Choosing N-representability conditions beyond P, Q and G: 6 electrons in 6 orbitals of the molecule [SiH2]=C(S)C1=CO1 with its Si–H8 bond stretched to 3.20 Å

The molecule C₃H₄OSSi (SMILES [SiH2]=C(S)C1=CO1, with its heavy atoms numbered from the left), with its Si–H8 bond stretched from 1.45 to 3.20 Å. Bond lengths in Å: Si–C2 1.79; C4–C5 1.31. We keep 6 electrons in 6 delocalized RHF/6-31G orbitals, named by their main parts, and freeze the other 54. Filled in the mean field: 1 = π(Si–C2) + π(C4–C5), 2 = σ(Si–H8), 3 = π(Si–C2) − π(C4–C5). Empty: 4 = σ*(Si–H8), 5 = π*(Si–C2), 6 = π*(C4–C5).

H = Σ h_pq E_pq + ½ Σ (pq|rs)(E_pq E_rs − δ_qr E_ps), where E_pq = a_p†a_q + b_p†b_q, and a and b annihilate up and down electrons. Our bounds are for this finite model, defined by these rounded integrals, with h_pq = h_qp, (pq|rs) = (qp|rs) = (rs|pq) and all others zero. Repulsion integrals under 8 were replaced by their mean field. All energies are in millihartree.
h11 = −1698, h22 = −1361, h33 = −1481, h44 = −1281, h55 = −1321, h66 = −1291, h13 = −29, h15 = 104, h16 = −45, h24 = −125, h34 = 16, h35 = 43, h36 = 61, h56 = 19
(11|11) = 384, (11|22) = 152, (11|33) = 308, (11|44) = 160, (11|55) = 268, (11|66) = 401, (22|22) = 353, (22|33) = 170, (22|44) = 357, (22|55) = 210, (22|66) = 150, (33|33) = 296, (33|44) = 177, (33|55) = 271, (33|66) = 316, (44|44) = 381, (44|55) = 214, (44|66) = 158, (55|55) = 291, (55|66) = 273, (66|66) = 441
(13|13) = 95, (15|15) = 51, (16|16) = 87, (24|24) = 148, (25|25) = 16, (35|35) = 76, (36|36) = 69, (45|45) = 12, (56|56) = 66
(11|13) = −21, (11|15) = −50, (11|16) = 30, (11|24) = 33, (11|35) = −61, (11|36) = −41, (11|56) = −34, (22|13) = 29, (22|24) = −29, (22|34) = −8, (22|35) = 46, (22|56) = 27, (33|13) = −8, (33|15) = −10, (33|16) = −20, (33|24) = 44, (33|35) = −39, (33|56) = −12, (44|13) = 33, (44|24) = −53, (44|34) = −8, (44|35) = 42, (44|36) = −8, (44|45) = 8, (44|56) = 30, (55|13) = 28, (55|15) = −9, (55|16) = −8, (55|24) = 65, (55|35) = 11, (55|36) = −15, (55|56) = 21, (66|13) = −38, (66|15) = −50, (66|16) = 44, (66|24) = 31, (66|34) = 8, (66|35) = −69, (66|36) = −40, (66|56) = −50
(13|15) = −37, (13|16) = −21, (13|24) = 18, (13|35) = 35, (13|36) = −54, (13|56) = 74, (15|16) = −17, (15|35) = 11, (15|36) = 55, (15|56) = −21, (16|35) = 29, (16|36) = −20, (16|56) = −25, (23|25) = 10, (23|45) = 8, (24|35) = 24, (24|56) = 17, (25|45) = 13, (35|56) = 32, (36|56) = −38

How cheaply can we bound the energy E of the lowest singlet to within 0.7? The variational 2-RDM (two-electron reduced density matrix) lower bound, or bootstrap, is a semidefinite program. Its unknowns are the one- and two-body moments (expectation values), and it minimizes ⟨H⟩ under conditions that the true state meets. The moments that it finds, the minimizer, need not be those of any state. They can be taken real, and averaged over spin rotations. We start with the sum rules ⟨N⟩ = 6, ⟨E_pq N⟩ = 6⟨E_pq⟩ and ⟨S²⟩ = 0, and with ⟨O†O⟩ ≥ 0 for every O that removes two electrons (the P condition), adds two (Q) or moves one (G). At each step we try further conditions, going on to larger ones, up to a limit, if none gains much. We shortlist them by their results, and from that list keep the cheapest that meets the target, or else the cheapest that gains at least half as much as the best.

For orbital 1, say, α1 = a1†a1, β1 = b1†b1, α1′ = 1 − α1, n1 = E11, m1 = 2 − n1, S1 is its spin, and s1 and d1 project on single and double occupation. A configuration lists the number of electrons in each orbital. The upper bound comes from a trial state, here the lowest singlet eigenvector, at −5844.45. Its main configurations, with their weights rounded down, are 222000 71.5%, 202200 15.6%, 220020 4.3%, 121011 2.7%, 200220 1.0%, 022002 0.82%. Numbers are computed in floating point unless they are called proved. Proved bounds are rounded outwards. Unproved energies and gains can be off by 1 in their last digit, as we round them so that they add up. Working uses the printed numbers, an expectation value given without working uses the unrounded moments, and a 0 may be a small number rounded.

Step 1. P, Q and G give −5854.53, which leaves a gap of 10.08. We show a few of the moments, rounded, in units of 10⁻⁴. We mostly pick ones that differ a lot from the trial state's, or that a test below depends on.
moment | meaning | trial state | minimizer
d6 | π*(C4–C5) doubly occupied | 171 | 316
m2n4 | holes in σ(Si–H8) times electrons in σ*(Si–H8) | 7234 | 7512
m2n5 | holes in σ(Si–H8) times electrons in π*(Si–C2) | 698 | 1627
S1·S6 | spin correlation of orbital 1 and π*(C4–C5) | 80 | 71
S3·S4 | spin correlation of orbital 3 and σ*(Si–H8) | −3 | −181
S3·S6 | spin correlation of orbital 3 and π*(C4–C5) | −140 | −159
E61² | a pair from orbital 1 to π*(C4–C5) | −2132 | −2760
Against the trial state, the minimizer changes the terms of H that move no electrons by +7.3. Among the others, it saves most on moving a pair from orbital 1 to π*(C4–C5) (−5.5), then a pair from orbital 3 to π*(C4–C5) (−4.8), then two electrons from σ(Si–H8) and orbital 3 to σ*(Si–H8) and π*(Si–C2) (−3.9).
With K = n4 + n5 + n6 electrons excited, ⟨K(K − 1)⟩/⟨K⟩ would be 1 for double excitations alone. It is 1.30 in the trial state and 1.76 in the minimizer, whose excitations come in larger bunches.

Erdahl's T1 condition is ⟨O†O + OO†⟩ ≥ 0 for any sum O of products of three annihilators. The three-body terms cancel. T2 is like T1, but for products of a creator followed by two annihilators. The negative eigenvalues of the whole T1 matrix, over spin orbitals, add up to −6789 in those units, with most weight on products of the orbitals 245 (13%), 235 (10%), 146 (9%) and 136 (9%). Those of T2 add up to −30169, led by 3†24 (4%), 2†24 (4%), 4†35 (3%) and 4†24 (3%).

To find the numbered tests, we scan thousands of simple inequalities at the minimizer, and pick a few that it breaks, favouring short ones with a large estimated gain. For contrast, we sometimes add one that it meets.

(1) X = α4 + β4 + α5 − α2′ − β2′ takes integer values, so X(X − 1) ≥ 0.
⟨½X(X − 1)⟩ = ⟨α2′ + β2′ + α2′β2′ − α2′α4 − β2′α4 − α2′β4 − β2′β4 − α2′α5 − β2′α5 + α4β4 + α4α5 + β4α5⟩ = 1906 + 1906 + 1862 − 1881 − 1875 − 1875 − 1881 − 405 − 409 + 1840 + 296 + 383 = −133, which is impossible. The trial state gives 2.

(2) The spin of orbital 1 can couple to π*(C4–C5) only while that holds one electron, and S1·S6 is −¾ in a singlet and ¼ in a triplet. So S1·S6 ≤ ¼ s6.
⟨¼ s6 − S1·S6⟩ = ¼(156) − 71 = −32, which is impossible. The trial state gives 8.1. Mixing in 32/40.1 ≈ 80% of the trial state would repair it, so alone it can close at most that much of the gap.

(3) The spin of π*(C4–C5) can't pair fully with orbital 3 and π*(Si–C2) at once. They have spin j ≤ 1, and its product with a spin ½ is at least −(j + 1)/2. So S6·(S3 + S5) ≥ −s6.
⟨s6 + S3·S6 + S5·S6⟩ = 156 + (−159) + (−139) = −142, which is impossible. The trial state gives 12.2.

Braces limit O to some orbitals. Three sets in braces give the orbitals for each of O's three factors. Doublet or quartet limits O to that spin. We can ask that a few orbitals have a positive reduced density matrix, with only the electron numbers and spins that the other orbitals can complete. Its higher moments are new unknowns, shared with any other condition on those orbitals.
A condition's cost is its number of Lagrange multipliers: one for an equation or inequality, and r(r + 1)/2 for each spin block with r rows, which makes 2034 for P, Q and G. Its least eigenvalue is that of its matrix at the current minimizer, in the moments' units, with a row for each distinct product of operators. Its gain is the rise in the bound when we add it and solve again. A density matrix has a row for each allowed state. Higher moments are chosen to make the least eigenvalue as large as possible, even where kept conditions share them.
To search for good orbitals for a type of condition, we estimate the gains of many choices, solve with up to three of the most promising, and list the best. Other candidates may just take the orbitals of a numbered test. In all we solve with 18 conditions, and list 11.
condition | cost | least eigenvalue | gain
(2) alone | 1 | – | 0.21
density matrix of {1,6} | 15 | −19 | 0.39
(1) for every choice of orbitals | 60 | – | 0.56
(3) for every choice of orbitals | 60 | – | 0.68
doublet T2 on {2,3,5}†{2}{4,5} | 78 | −115 | 0.55
density matrix of {2,4,5} | 105 | −10 | 2.25
density matrix of {3,5,6} | 105 | −7.3 | 1.06
density matrix of {1,3,6} | 105 | −5.5 | 2.81
T2 on {2,3,5}†{2,4}{4,5} | 276 | −222 | 2.31
doublet T1 on {1,3}{1,3,6}{2,3,5,6} | 300 | −92 | 2.93
quartet T2 on {2,3,4,5} | 300 | −241 | 3.45
We keep the density matrix of {1,3,6}, and the gap falls to 7.27.

Step 2.
moment | meaning | trial state | minimizer
m1m2 | holes in orbital 1 times holes in σ(Si–H8) | 250 | 836
m2m3 | holes in σ(Si–H8) times holes in orbital 3 | 697 | 1116
m2n5 | holes in σ(Si–H8) times electrons in π*(Si–C2) | 698 | 1404
E23E54 | electrons from orbital 3 to σ(Si–H8) and from σ*(Si–H8) to π*(Si–C2) | −1049 | −1806
E42E53 | electrons from σ(Si–H8) to σ*(Si–H8) and from orbital 3 to π*(Si–C2) | −726 | −1584
⟨K(K − 1)⟩/⟨K⟩ is 1.64, against 1.30 in the trial state.

The negative eigenvalues of T1 add up to −5434, led by 235 (13%), 245 (9%), 146 (8%) and 345 (6%). Those of T2 add up to −23653, led by 4†35 (5%), 2†24 (4%), 3†24 (4%) and 4†24 (4%).

(4) This tests the amplitude for moving two electrons from orbital 3 and σ*(Si–H8) to σ(Si–H8) and π*(Si–C2) with the T2 operators u = b2†a2a4, v = b5†a2a5 and w = b3†a2a5, writing (u,v) for ⟨u†v + vu†⟩.
(u,u) = ⟨α2β2′α4 + α2′β2α4′⟩ = ⟨α2′ − α2′β2′ − α2′α4 + β2′α4⟩ = 1891 − 1853 − 1876 + 1863 = 25
(v,v) = ⟨α2α5β5′ + α2′α5′β5⟩ = ⟨α5 − α2′α5 + α2′β5 − α5β5⟩ = 970 − 340 + 362 − 796 = 196
(w,w) = ⟨α2β3′α5 + α2′β3α5′⟩ = ⟨α2′ − α2′β3′ − α2′α5 + β3′α5⟩ = 1891 − 303 − 340 + 845 = 2093
(u,v) = ⟨−a4†b5†b2a5⟩ = 145
(u,w) = ⟨−a5†b2†b3a4⟩ = 439
(v,w) = ⟨b5†b3α2′ − b5†b3α5⟩ = 84 − (−174) = 258
For O = 6u − 2v − w, (O,O) = 36(25) + 4(196) + 2093 − 24(145) − 12(439) + 4(258) = −3939, which is impossible. The trial state gives 1127. So alone it can close at most 3939/5066 ≈ 78% of the gap.

(5) X = β3′ + α4 − α2′ takes integer values, so X(X − 1) ≥ 0.
⟨½X(X − 1)⟩ = ⟨α2′ − α2′β3′ − α2′α4 + β3′α4⟩ = 1891 − 303 − 1876 + 261 = −27, which is impossible. The trial state gives 3.8.

(6) This tests the amplitude for moving two electrons from orbital 3 and σ*(Si–H8) to σ(Si–H8) and π*(Si–C2) with the T1 operators u = a2a4b5, v = b2a3a4 and w = a2b2a5.
(u,u) = ⟨α2α4β5 + α2′α4′β5′⟩ = ⟨α2′ − α2′α4 − α2′β5 + α4β5⟩ = 1891 − 1876 − 362 + 350 = 3
(v,v) = ⟨β2α3α4 + β2′α3′α4′⟩ = ⟨α4 + β2′α3′ − β2′α4 − α3′α4⟩ = 1910 + 303 − 1863 − 281 = 69
(w,w) = ⟨α2β2α5 + α2′β2′α5′⟩ = ⟨α5 + α2′β2′ − α2′α5 − β2′α5⟩ = 970 + 1853 − 340 − 362 = 2121
(u,v) = ⟨a2†b5†b2a3⟩ = −61
(u,w) = ⟨−a4†b5†b2a5⟩ = 145
(v,w) = ⟨−a2†a5†a4a3⟩ = 464
For O = 4u + 4v − w, (O,O) = 16(3) + 16(69) + 2121 + 32(−61) − 8(145) − 8(464) = −3551, which is impossible. The trial state gives 774. So alone it can close at most 3551/4325 ≈ 82% of the gap.

We solve with 14 conditions, and list 8.
condition | cost | least eigenvalue | gain
(6) alone | 1 | – | 0.54
(4) alone | 1 | – | 0.55
doublet T2 on {3,5}†{5}{2,4} | 36 | −247 | 0.70
(5) for every choice of orbitals | 60 | – | 0.05
doublet T1 on {2,3}{2,4}{2,4,5} | 91 | −194 | 2.28
density matrix of {2,4,5} | 105 | −17 | 1.16
T2 on {3,4,5}†{2,4}{4,5} | 276 | −265 | 1.55
quartet T2 on {2,3,4,5} | 300 | −214 | 2.81
We keep doublet T1 on {2,3}{2,4}{2,4,5}, and the gap falls to 4.99.

Step 3.
moment | meaning | trial state | minimizer
d6 | π*(C4–C5) doubly occupied | 171 | 264
m3n5 | holes in orbital 3 times electrons in π*(Si–C2) | 2781 | 3036
S2·S3 | spin correlation of σ(Si–H8) and orbital 3 | −57 | −116
S4·S5 | spin correlation of σ*(Si–H8) and π*(Si–C2) | −61 | −122
E61² | a pair from orbital 1 to π*(C4–C5) | −2132 | −2529

The negative eigenvalues of T1 add up to −3183, led by 345 (9%), 235 (8%), 146 (7%) and 245 (7%). Those of T2 add up to −13465, led by 4†24 (4%), 2†24 (3%), 4†35 (3%) and 5†24 (3%).

(7) This tests the amplitude for moving two electrons from orbital 3 and π*(Si–C2) to orbital 1 and π*(C4–C5) with the T1 operators u = a3a5b5, v = a1a5b6, w = a1a3b5 and x = a2b2a3.
(u,u) = ⟨α3α5β5 + α3′α5′β5′⟩ = ⟨α3′ − α3′α5 − α3′β5 + α5β5⟩ = 68
(v,v) = ⟨α1α5β6 + α1′α5′β6′⟩ = ⟨α1′ − α1′α5 − α1′β6 + α5β6⟩ = 77
(w,w) = ⟨α1α3β5 + α1′α3′β5′⟩ = ⟨β5 + α1′α3′ − α1′β5 − α3′β5⟩ = 123
(x,x) = ⟨α2β2α3 + α2′β2′α3′⟩ = ⟨1 − α2′ − β2′ − α3′ + α2′β2′ + α2′α3′ + β2′α3′⟩ = 7451
(u,v) = ⟨a1†b6†b5a3⟩ = −77
(u,w) = ⟨a5†a1α3′ − a5†a1β5⟩ = 60
(u,x) = ⟨a5†b5†b2a2⟩ = −398
(v,w) = ⟨a5†b6†b5a3⟩ = 3
(v,x) = 0
(w,x) = ⟨−a1†b5†b2a2⟩ = 4
For O = 17u + 13v − 7w + x, (O,O) = 289(68) + 169(77) + 49(123) + 7451 + 442(−77) − 238(60) + 34(−398) − 182(3) + 26(0) − 14(4) = −16305, which is impossible. The trial state gives 8228. So alone it can close at most 16305/24533 ≈ 66% of the gap.

(8) This tests the amplitude for moving two electrons from orbital 3 and π*(Si–C2) to orbital 1 and π*(C4–C5) with the T2 operators u = b5†a1a6, v = b6†a3a6, w = b5†a5a6 and x = b3†a3a6.
(u,u) = ⟨α1β5′α6 + α1′β5α6′⟩ = ⟨α6 + α1′β5 − α1′α6 − β5α6⟩ = 68
(v,v) = ⟨α3α6β6′ + α3′α6′β6⟩ = ⟨α6 − α3′α6 + α3′β6 − α6β6⟩ = 42
(w,w) = ⟨α5β5′α6 + α5′β5α6′⟩ = ⟨β5 − α5β5 + α5α6 − β5α6⟩ = 142
(x,x) = ⟨α3β3′α6 + α3′β3α6′⟩ = ⟨α3′ − α3′β3′ − α3′α6 + β3′α6⟩ = 169
(u,v) = ⟨−a1†b6†b5a3⟩ = 77
(u,w) = ⟨−a5†a1β5 + a5†a1α6⟩ = 86
(u,x) = ⟨−a3†b5†b3a1⟩ = −12
(v,w) = ⟨−a5†b6†b5a3⟩ = −3
(v,x) = ⟨b6†b3α3′ − b6†b3α6⟩ = 14
(w,x) = ⟨−a3†b5†b3a5⟩ = 21
For O = 5u − 5v − 2w + x, (O,O) = 25(68) + 25(42) + 4(142) + 169 − 50(77) − 20(86) + 10(−12) + 20(−3) − 10(14) − 4(21) = −2487, which is impossible. The trial state gives 401.

(9) Let T = S4 + S5 + S6, the spin of σ*(Si–H8), π*(Si–C2) and π*(C4–C5), and X = s5 − s4 − s6. If just 5 is singly occupied, X = 1 and a spin is left over, so T² ≥ ¾. Otherwise X ≤ 0. So T² ≥ ¾X.
⟨T² − ¾X⟩ = ⟨(3/2) s4 + (3/2) s6 + 2 S4·S5 + 2 S4·S6 + 2 S5·S6⟩ = (3/2)(170) + (3/2)(238) + 2(−122) + 2(26) + 2(−168) = 84, so it holds. The trial state gives 176.

We solve with 18 conditions, and list 11.
condition | cost | least eigenvalue | gain
(7) alone | 1 | – | 0.16
(8) with any coefficients | 10 | −46 | 0.45
(7) with any coefficients | 10 | −33 | 0.19
T1 on {3,5,6} | 37 | −34 | 0.13
density matrix of {3,5,6} | 105 | −4.8 | 0.57
density matrix of {4,5,6} | 105 | −1.6 | 0.01
T2 on {3,5,6}†{6}{1,3,5} | 216 | −56 | 0.57
T2 on {2,3,5}†{2,4}{2,5} | 276 | −58 | 0.44
quartet T2 on {2,3,4,5} | 300 | −80 | 0.87
quartet T2 on {1,3,5,6} | 300 | −65 | 1.15
doublet T2 on {2,3,5}†{2,4}{2,4,5} | 300 | −45 | 0.32
We keep quartet T2 on {1,3,5,6}, and the gap falls to 3.84.

Step 4.
moment | meaning | trial state | minimizer
m2n4 | holes in σ(Si–H8) times electrons in σ*(Si–H8) | 7234 | 7348
S2·S3 | spin correlation of σ(Si–H8) and orbital 3 | −57 | −118
S4·S5 | spin correlation of σ*(Si–H8) and π*(Si–C2) | −61 | −123
E42n4 | an electron from σ(Si–H8) to σ*(Si–H8), times electrons in σ*(Si–H8) | 343 | 386
E52E43 | electrons from σ(Si–H8) to π*(Si–C2) and from orbital 3 to σ*(Si–H8) | −930 | −1465
Against the trial state, the minimizer changes the terms of H that move no electrons by +4.7. Among the others, it saves most on moving two electrons from σ(Si–H8) and orbital 3 to σ*(Si–H8) and π*(Si–C2) (−2.5), then a pair from orbital 1 to π*(C4–C5) (−2.0), then a pair from orbital 3 to π*(C4–C5) (−1.2).

The negative eigenvalues of T1 add up to −2518, led by 345 (10%), 235 (8%), 234 (7%) and 146 (6%). Those of T2 add up to −10896, led by 5†24 (4%), 4†35 (4%), 4†24 (3%) and 2†24 (3%).

(10) This tests the amplitude for moving a pair from σ*(Si–H8) to π*(Si–C2) with the T1 operators u = a2a4b4, v = a2b2a4 and w = a2a5b5.
(u,u) = ⟨α2α4β4 + α2′α4′β4′⟩ = ⟨α2′ − α2′α4 − α2′β4 + α4β4⟩ = 1894 − 1842 − 1832 + 1785 = 5
(v,v) = ⟨α2β2α4 + α2′β2′α4′⟩ = ⟨α4 + α2′β2′ − α2′α4 − β2′α4⟩ = 1897 + 1792 − 1842 − 1832 = 15
(w,w) = ⟨α2α5β5 + α2′α5′β5′⟩ = ⟨α2′ − α2′α5 − α2′β5 + α5β5⟩ = 1894 − 174 − 173 + 649 = 2196
(u,v) = ⟨b4†b2α2′ − b4†b2α4⟩ = 185 − 193 = −8
(u,w) = ⟨a5†b5†b4a4⟩ = 150
(v,w) = ⟨−a5†b5†b2a4⟩ = 2
For O = 19u + 7v − w, (O,O) = 361(5) + 49(15) + 2196 + 266(−8) − 38(150) − 14(2) = −3120, which is impossible. The trial state gives 1078.

T2′ extends T2 by letting each of its two squares add its own single annihilators, on any of the same orbitals, to O.
We solve with 30 conditions, and list 12.
condition | cost | least eigenvalue | gain
T1 on {2,4,5} | 37 | −14 | 0.16
doublet T2 on {2,3,4}†{3,5}{3,5} | 78 | −33 | 0.04
density matrix of {2,4,5} | 105 | −3.9 | 0.29
T1 on {2,3,4,5} | 220 | −53 | 0.41
doublet T1 on {1,3,4}{3,5,6}{3,5,6} | 300 | −65 | 0.33
quartet T2 on {2,3,4,5} | 300 | −49 | 0.30
density matrices of {2,3,4}, {2,4,5} and {3,5,6} | 315 | −4.4 | 0.62
T2′ on {2,3,4,5}†{2,4}{4,5} | 744 | −73 | 0.42
T1 on {1,2,3,4,5} | 875 | −85 | 0.71
density matrices of {1,3,5,6} and {2,3,4,5} | 1720 | −3.4 | 2.32
quartet T2 on {2,3,4,5}†{1,3,4,5,6}{2,3,4,5,6} | 1830 | −85 | 0.97
doublet T2 on {2,3,4,5}†{3,4,5}{2,3,4,5} | 1830 | −104 | 0.61
We keep the density matrices of {1,3,5,6} and {2,3,4,5}, and the gap falls to 1.52.

Step 5.
moment | meaning | trial state | minimizer
m1m2 | holes in orbital 1 times holes in σ(Si–H8) | 250 | 347
m1n4 | holes in orbital 1 times electrons in σ*(Si–H8) | 250 | 347
m2n4 | holes in σ(Si–H8) times electrons in σ*(Si–H8) | 7234 | 7291
E43n6 | an electron from orbital 3 to σ*(Si–H8), times electrons in π*(C4–C5) | −10 | −267
E31E42 | electrons from orbital 1 to orbital 3 and from σ(Si–H8) to σ*(Si–H8) | −20 | −256

The negative eigenvalues of T1 add up to −1799, led by 126 (10%), 345 (10%), 245 (8%) and 145 (7%). Those of T2 add up to −6175, led by 4†24 (4%), 2†24 (3%), 3†24 (3%) and 4†16 (3%).

(11) This tests the amplitude for moving an electron from σ(Si–H8) to σ*(Si–H8) with the T2 operators u = b3†a2b4, v = b3†a2b2, w = α6a2 and x = β6a2.
(u,u) = ⟨α2β3′β4 + α2′β3β4′⟩ = ⟨α2′ − α2′β3′ − α2′β4 + β3′β4⟩ = 1860 − 211 − 1815 + 190 = 24
(v,v) = ⟨α2β2β3′ + α2′β2′β3⟩ = ⟨β3′ + α2′β2′ − α2′β3′ − β2′β3′⟩ = 888 + 1791 − 211 − 164 = 2304
(w,w) = ⟨α2α6 + α2′α6⟩ = ⟨α6⟩ = 362
(x,x) = ⟨α2β6 + α2′β6⟩ = ⟨β6⟩ = 362
(u,v) = ⟨−b4†b2α2′ + b4†b2β3′⟩ = −181 + (−18) = −199
(u,w) = ⟨−b4†b3α6⟩ = 70
(u,x) = ⟨−b4†b3β6⟩ = 64
(v,w) = ⟨−b3†b2α6⟩ = 2
(v,x) = ⟨−b3†b2β6⟩ = 0
(w,x) = ⟨α6β6⟩ = 189
For O = 11u + v − w − x, (O,O) = 121(24) + 2304 + 362 + 362 + 22(−199) − 22(70) − 22(64) − 2(2) − 2(0) + 2(189) = −1020, which is impossible. The trial state gives 1501.

We solve with 15 conditions, and list 8.
condition | cost | least eigenvalue | gain
(11) with any coefficients | 10 | −9.8 | 0.07
T2 on {3,5,6}†{2}{2,4,5,6} | 276 | −26 | 0.14
density matrix of {3,4,5,6} | 860 | −1.4 | 0.57
T1 on {1,3,4,5,6} | 875 | −59 | 0.14
quartet T2 on {2,3,4,5}†{1,3,4,5,6}{2,3,4,5,6} | 1830 | −60 | 0.28
doublet T2 on {1,2,3,4,6}†{2,4}{2,3,4,5} | 1830 | −99 | 0.27
all of T1 | 2695 | −94 | 0.37
quartet T2 on {1,2,4,5,6}†{1,3,4,5,6}{2,3,4,5,6} | 2850 | −57 | 0.31
We keep the density matrix of {3,4,5,6}, and the gap falls to 0.95.

Step 6.
moment | meaning | trial state | minimizer
m1n4 | holes in orbital 1 times electrons in σ*(Si–H8) | 250 | 310
n4n6 | electrons in σ*(Si–H8) times electrons in π*(C4–C5) | 257 | 313
S4·S5 | spin correlation of σ*(Si–H8) and π*(Si–C2) | −61 | −76
E31n4 | an electron from orbital 1 to orbital 3, times electrons in σ*(Si–H8) | 16 | −381
E31E42 | electrons from orbital 1 to orbital 3 and from σ(Si–H8) to σ*(Si–H8) | −20 | −262

The negative eigenvalues of T1 add up to −1702, led by 126 (16%), 345 (16%), 145 (10%) and 236 (10%). Those of T2 add up to −5598, led by 4†24 (6%), 2†24 (5%), 2†35 (5%) and 4†16 (5%).

(12) This tests the amplitude for moving an electron from orbital 1 to orbital 3 with the T2 operators u = b4†a1b6, v = b4†b1a6, w = b4†a3b6 and x = b4†b3a6.
(u,u) = ⟨α1β4′β6 + α1′β4β6′⟩ = ⟨β6 + α1′β4 − α1′β6 − β4β6⟩ = 99
(v,v) = ⟨β1β4′α6 + β1′β4α6′⟩ = ⟨α6 + β1′β4 − β1′α6 − β4α6⟩ = 100
(w,w) = ⟨α3β4′β6 + α3′β4β6′⟩ = ⟨β6 + α3′β4 − α3′β6 − β4β6⟩ = 356
(x,x) = ⟨β3β4′α6 + β3′β4α6′⟩ = ⟨α6 + β3′β4 − β3′α6 − β4α6⟩ = 359
(u,v) = ⟨−a1†b6†b1a6⟩ = 52
(u,w) = ⟨−a3†a1β4 + a3†a1β6⟩ = 163
(u,x) = ⟨−a6†b3†b6a1⟩ = 1
(v,w) = ⟨−a3†b6†b1a6⟩ = 1
(v,x) = ⟨−b3†b1β4 + b3†b1α6⟩ = 162
(w,x) = ⟨−a3†b6†b3a6⟩ = −92
For O = 3u − 3v − w + x, (O,O) = 9(99) + 9(100) + 356 + 359 − 18(52) − 6(163) + 6(1) + 6(1) − 6(162) − 2(−92) = −184, which is impossible. The trial state gives 969.

We solve with 9 conditions, and list 5.
condition | cost | least eigenvalue | gain
density matrix of {1,3,4,6} | 860 | −0.77 | 0.46
quartet T2 on {1,2,3,4,5} | 1275 | −45 | 0.13
T2 on {1,2,3,4}†{2,4}{2,3,4,5} | 1386 | −75 | 0.31
T2 on {1,3,4,6} | 2380 | −14 | 0.03
all of T1 | 2695 | −120 | 0.44
We keep the density matrix of {1,3,4,6}, and the gap falls to 0.49.

These six additions cost 3936, and meet the target. Leaving out each addition in turn would lose 0.00, 0.00, 0.00, 2.37, 0.55 and 0.46. So quartet T2 on {1,3,5,6}, the costliest that the target can spare, could now be dropped, which would save 300 and leave a gap of 0.49. For comparison, P, Q and G would leave 2.09 with all of T1 at a cost of 2695, or 0.39 with all of T2′ at a cost of 30201.

For the conditions that we kept, the Lagrange multipliers write H as a constant plus terms with nonnegative expectation values (a sum-of-squares certificate, too long to print). Rounding them and the trial state, checking in exact arithmetic and rounding the result outwards proves −5844.94 ≤ E ≤ −5844.44.
Evaluating the certificate in the trial state shows where the remaining gap is, rounded so as to add up: 0.33 in G, 0.08 in the density matrices of {1,3,5,6} and {2,3,4,5}, 0.04 in the density matrix of {3,4,5,6} and 0.04 in the density matrix of {1,3,4,6}. The other conditions have under 0.01 each.